Is there a gap in a qubit chain with the moves 0011 ↔ 1010 and 0101 ↔ 1100?

Each site of an infinite chain has the states |0⟩, |1⟩, and H = Σhᵢ, where hᵢ acts on 4 consecutive sites as P₁ + P₂ + P₃, with orthogonal projectors on
P₁: 2|0011⟩ + 3|1010⟩
P₂: |0101⟩ + 3|1100⟩
P₃: the span of |0100⟩, |1101⟩, |1110⟩
Bound Δ, the infimum of the positive spectrum over all finite defects and domain walls between zero-energy states.

All bounds are rounded outwards (lower ones down, upper ones up). The percentage width comes from the printed bounds, as does the percentage after “at least”, which is rounded down.

The moves conserve the count N(1). Up to period 3, the repeating patterns on which no term acts are 0 and 1.

Upper bounds. H maps a finite defect in such patterns only to other shapes and positions of it, and any positive level among these is at least Δ (z is the Bloch phase per step, tried at ±1). A search of hundreds of defects for low levels gave these examples:
- …111 00 111… and …111 010 111… form a closed class, which travels in steps of 3. On it 130H = [[287,39+60z⁻¹], [39+60z,363]]. At z = 1 the lowest level is (325 − √11245)/130 ≤ 1.685.
- …000 1 000… cannot move. On it H = 1.
- …000 11 000… and …000 101 000… form a closed class, which travels in steps of 3. On it 130H = [[157,60+39z⁻¹], [60+39z,233]]. At z = 1 the lowest level is (195 − √11245)/130 ≤ 0.6843.
- …000 111… reaches more than 1000 shapes. Keeping 3, 10, 40, 200, 1000 of them, always adding the narrowest neighbour (widths up to 5, 7, 10, 13, 15), and minimizing ⟨H²⟩/⟨H⟩, which ignores zero modes, gives Δ ≤ 0.602, 0.0495, 0.02682, 0.02646, 0.02645.

On 5 sites, h₁+h₂ splits the strings on which it acts into connected classes:
00011 01010 11000: [[40,60,0], [60,103,39], [0,39,117]]/130, characteristic polynomial x(130x² − 260x + 121), eigenvalues 0, 0.737, 1.26
00100 (and 6 more with this spectrum): 1
00101 01100 (and 1 more with this spectrum): [[1,3], [3,9]]/10, eigenvalues 0, 1
00110 10100 (and 1 more with this spectrum): [[4,6], [6,22]]/13, characteristic polynomial 13x² − 26x + 4, eigenvalues (13 − 3√13)/13, (13 + 3√13)/13
00111 10101 11100: [[40,60,0], [60,103,39], [0,39,247]]/130, characteristic polynomial (x − 1)(65x² − 130x + 2), eigenvalues (65 − 3√455)/65, 1, (65 + 3√455)/65
11101: 2

On 7 sites, h₁+h₂+h₃+h₄ has these lowest classes:
0000011 0001010 0011000 1010000: [[40,60,0,0], [60,103,39,0], [0,39,157,60], [0,0,60,220]]/130, characteristic polynomial 1690x⁴ − 6760x³ + 8385x² − 3250x + 16, eigenvalues 0.00499, 0.780, 1.22, 2.00
0000101 0001100 0101000 1100000: [[13,39,0,0], [39,157,60,0], [0,60,233,39], [0,0,39,117]]/130, characteristic polynomial 325x⁴ − 1300x³ + 1580x² − 605x + 9, eigenvalues 0.0155, 0.764, 1.11, 2.11
0000111 0010101 0011100 0110001 1000110 1010100 1110000: [[40,60,0,0,0,0,0], [60,116,39,39,0,0,0], [0,39,287,0,0,60,0], [0,39,0,117,0,0,0], [0,0,0,0,40,60,0], [0,0,60,0,60,323,39], [0,0,0,0,0,39,247]]/130, eigenvalues 0.0162, 0.207, 0.743, 1.26, …
0001011 0011001 1010001: [[13,39,0], [39,157,60], [0,60,220]]/130, characteristic polynomial (x − 1)(65x² − 130x + 2), eigenvalues (65 − 3√455)/65, 1, (65 + 3√455)/65
0011111 1010111 1110011 1111010: [[40,60,0,0], [60,103,39,0], [0,39,287,60], [0,0,60,350]]/130, characteristic polynomial 845x⁴ − 5070x³ + 9347x² − 5226x + 86, eigenvalues 0.0170, 1.01, 1.99, 2.98

Lower bounds. Let εₘ be the least nonzero level of m consecutive terms with open ends. Terms more than 3 apart commute, so their products are ≥ 0, and ‖h‖ ≤ 1. Squaring the block and adding its translates, as Knabe did, then gives Δ ≥ (mεₘ − 3²)/(m − 3), which no length below makes positive. More flexibly, a semidefinite program makes Σᵢⱼhᵢhⱼ/(m − |i − j|) − γΣhᵢ/m + Y⊗1 − 1⊗Y ≥ 0 on the block, where Y acts on the excited states of m − 1 terms, within each class of strings that they connect. Over all translates Y cancels and only distant products are missing, so H² ≥ γH and Δ ≥ γ.
m | largest matrix | εₘ ≥ | in the class of | unknowns in Y | γ | seconds
4 | 7 | 0.00498 | 0000011 | 82 | fails (≈ −0.27) | 0.07
5 | 10 | 0.00498 | 00000011 | 244 | fails (≈ −0.079) | 0.1
6 | 15 | 0.00498 | 000000011 | 713 | 0.0231 | 0.8
7 | 30 | 0.00498 | 1000000011 | 2197 | 0.02607 | 5
8 | 60 | 0.00501 | 00000000011 | 7117 | 0.02633 | 72
9 | 120 | 0.00501 | 000000000011 | – | not run | 0.3

What mattered at m = 6. Each version of that inequality is limited by a worst block state (uncertified), whose products at distance 0, 1, … add up to about the best γ, in units of its energy. With Y = 0 it has <1, 5, 8, 30, 43, 14% of its energy on successive terms, whereas Y forces equal shares.
version | % of its energy in the leading parts of h | products by distance | γ
Y = 0 | P₂: 45, P₃: 29, P₁: 26 | 1.000, −0.781, 0.074, −0.751, 0.018, 0.003 | none
no products beyond distance 3 | P₁: 55, P₃: 23, P₂: 22 | 1.000, −0.355, −0.731, −0.066 | none
full | P₂: 47, P₁: 29, P₃: 24 | 1.0000, −0.6673, −0.1626, −0.1998, 0.0145, 0.0383 | 0.0231

So 0.02633 ≤ Δ ≤ 0.02645, a width of 0.45% of the upper bound. The level ε₉ ≤ 0.00502, with ≈0, ≈0, 1, <1, <1, 49, 33, 16, 1% of its energy on successive terms, lies at least 80% below Δ: the ends put it inside the bulk gap.